Sharing out the kinetic energy in Li₂He₂H¹⁰⁺ as an evenly spaced chain

Nuclei 1–5, of charges 3, 2, 1, 2, 3, are fixed on the z axis at 0, 0.5, 1, 1.5 and 2. An electron in ℝ³, at distances r₁, …, r₅ from them, has H = −½Δ − 3/r₁ − 2/r₂ − 1/r₃ − 2/r₄ − 3/r₅ in atomic units. How well do fragments of fewer than 5 nuclei bound its ground energy E from below?

Bounds are rounded outwards (lower ones down, upper ones up). Gaps, and the percentages of them closed, come from the printed bounds.

The point group D∞h makes the sites within {1,5} and {2,4} equivalent. The distances are
site | to 1 | to 2 | to 3 | to 4 | to 5
1 | 0 | 0.5 | 1 | 1.5 | 2
2 | 0.5 | 0 | 0.5 | 1 | 1.5
3 | 1 | 0.5 | 0 | 0.5 | 1

If H is an average of Hamiltonians with charges on fewer sites, E is at least the average of their ground energies, since H's ground state is a trial state for each of these fragments. If each fragment's weight is shared among its images under D∞h, it's enough to match the total charges 6 on {1,5}, 4 on {2,4} and 1 on {3}. Single atoms do best with charge 11 each and the weights 6/11, 4/11 and 1/11, which gives E ≥ −60.5. For more sites, a search with linear programs picks weights, and charges in steps of 0.5. Pairs are certified in spheroidal coordinates, larger fragments by Birman–Schwinger.

With nearest-neighbour pairs:
−½Δ − 7/r₁ − 4/r₂ (sites 0.5 apart) ≥ −32.84, weight 6/7
−½Δ − 4/r₂ − 7/r₃ (sites 0.5 apart) ≥ −32.84, weight 1/7
The charges add up: (6/7)(7) = 6 on {1,5}; (6/7)(4) + (1/7)(4) = 4 on {2,4}; (1/7)(7) = 1 on {3}. So E ≥ −(6/7)(32.84) − (1/7)(32.84) ≥ −32.84.

With all pairs:
−½Δ − 5.5/r₁ − 5.5/r₃ (sites 1 apart) ≥ −21.15, weight 2/11
−½Δ − 5.5/r₁ − 5.5/r₄ (sites 1.5 apart) ≥ −18.86, weight 8/11
−½Δ − 5.5/r₁ − 5.5/r₅ (sites 2 apart) ≥ −17.89, weight 1/11
The charges add up: (2/11)(5.5) + (8/11)(5.5) + (1/11)(11) = 6 on {1,5}; (8/11)(5.5) = 4 on {2,4}; (2/11)(5.5) = 1 on {3}. So E ≥ −(2/11)(21.15) − (8/11)(18.86) − (1/11)(17.89) ≥ −19.19.

With triples:
−½Δ − 3.5/r₁ − 3/r₂ − 4.5/r₄ (sites 0.5, 1.5, 1 apart) ≥ −16.62, weight 54/145
−½Δ − 2.5/r₁ − 3.5/r₂ − 4.5/r₅ (sites 0.5, 2, 1.5 apart) ≥ −14.28, weight 10/29
−½Δ − 4/r₁ − 3.5/r₃ − 4/r₅ (sites 1, 2, 1 apart) ≥ −14.73, weight 38/145
−½Δ − 4.5/r₁ − 4/r₃ − 4.5/r₅ ≥ −17.59, weight 3/145
The charges add up: (54/145)(3.5) + (10/29)(7) + (38/145)(8) + (3/145)(9) = 6 on {1,5}; (54/145)(7.5) + (10/29)(3.5) = 4 on {2,4}; (38/145)(3.5) + (3/145)(4) = 1 on {3}. So E ≥ −(54/145)(16.62) − (10/29)(14.28) − (38/145)(14.73) − (3/145)(17.59) ≥ −15.34.

With quadruples:
−½Δ − 2.5/r₁ − 1.5/r₂ − 2.5/r₃ − 3.5/r₅ (sites 0.5, 1, 2, 0.5, 1.5, 1 apart) ≥ −12.36, weight 1/5
−½Δ − 3/r₁ − 1/r₂ − 2.5/r₃ − 3.5/r₅ ≥ −12.05, weight 1/5
−½Δ − 2.5/r₁ − 2.5/r₂ − 2.5/r₄ − 2.5/r₅ (sites 0.5, 1.5, 2, 1, 1.5, 0.5 apart) ≥ −12.40, weight 1/10
−½Δ − 3/r₁ − 3/r₂ − 3/r₄ − 3/r₅ ≥ −15.92, weight 1/2
The charges add up: (1/5)(6) + (1/5)(6.5) + (1/10)(5) + (1/2)(6) = 6 on {1,5}; (1/5)(1.5) + (1/5)(1) + (1/10)(5) + (1/2)(6) = 4 on {2,4}; (1/5)(2.5) + (1/5)(2.5) = 1 on {3}. So E ≥ −(1/5)(12.36) − (1/5)(12.05) − (1/10)(12.40) − (1/2)(15.92) ≥ −14.09.

All 5 nuclei together, with 20 Sturmian shells each, give −13.702 ≤ E ≤ −13.686 in 0.5 s. Gaps are measured from −13.686.
fragments | site sets tried | lower | gap/(−E) | previous gap closed | added time
atoms | 3 | −60.5 | 342% | – | –
nearest-neighbour pairs | 2 | −32.84 | 140% | 59% | 0.4 s
all pairs | 6 | −19.19 | 40% | 71% | 0.4 s
triples | 6 | −15.34 | 12% | 70% | 16 s
quadruples | 3 | −14.09 | 3.0% | 76% | 12 s

By weight, the chosen pairs are 1.45 apart, against 1.00 over all 10 pairs. Searching again without one pair and its equivalents takes −19.19 to −21.69 for {1,5}, −20.35 for {1,3} and −19.67 for {1,4}. The pair bound lets each fragment choose its own state, with these uncertified moments:
state | ⟨−½Δ⟩ | ⟨1/r⟩ at 1,5 | ⟨1/r⟩ at 2,4 | ⟨1/r⟩ at 3
{1,3}, charges 5.5, 5.5 | 13.6 | 3.16 | – | 3.16
{1,4}, charges 5.5, 5.5 | 14.8 | 3.06 | 3.06 | –
{1,5}, charges 5.5, 5.5 | 15.1 | 3.00 | – | –
all 5 | 4.6 | 1.49 | 1.88 | 1.81
On average they pay 14.6 of kinetic energy for 33.8 of attraction, where the real state pays 4.6 for 18.3.

The nuclei repel by at least 54.50, so the −32.84 from nearest-neighbour pairs, unlike the atoms' bound, puts this geometry above −4.5, the energy of Li²⁺ and 4 distant bare nuclei.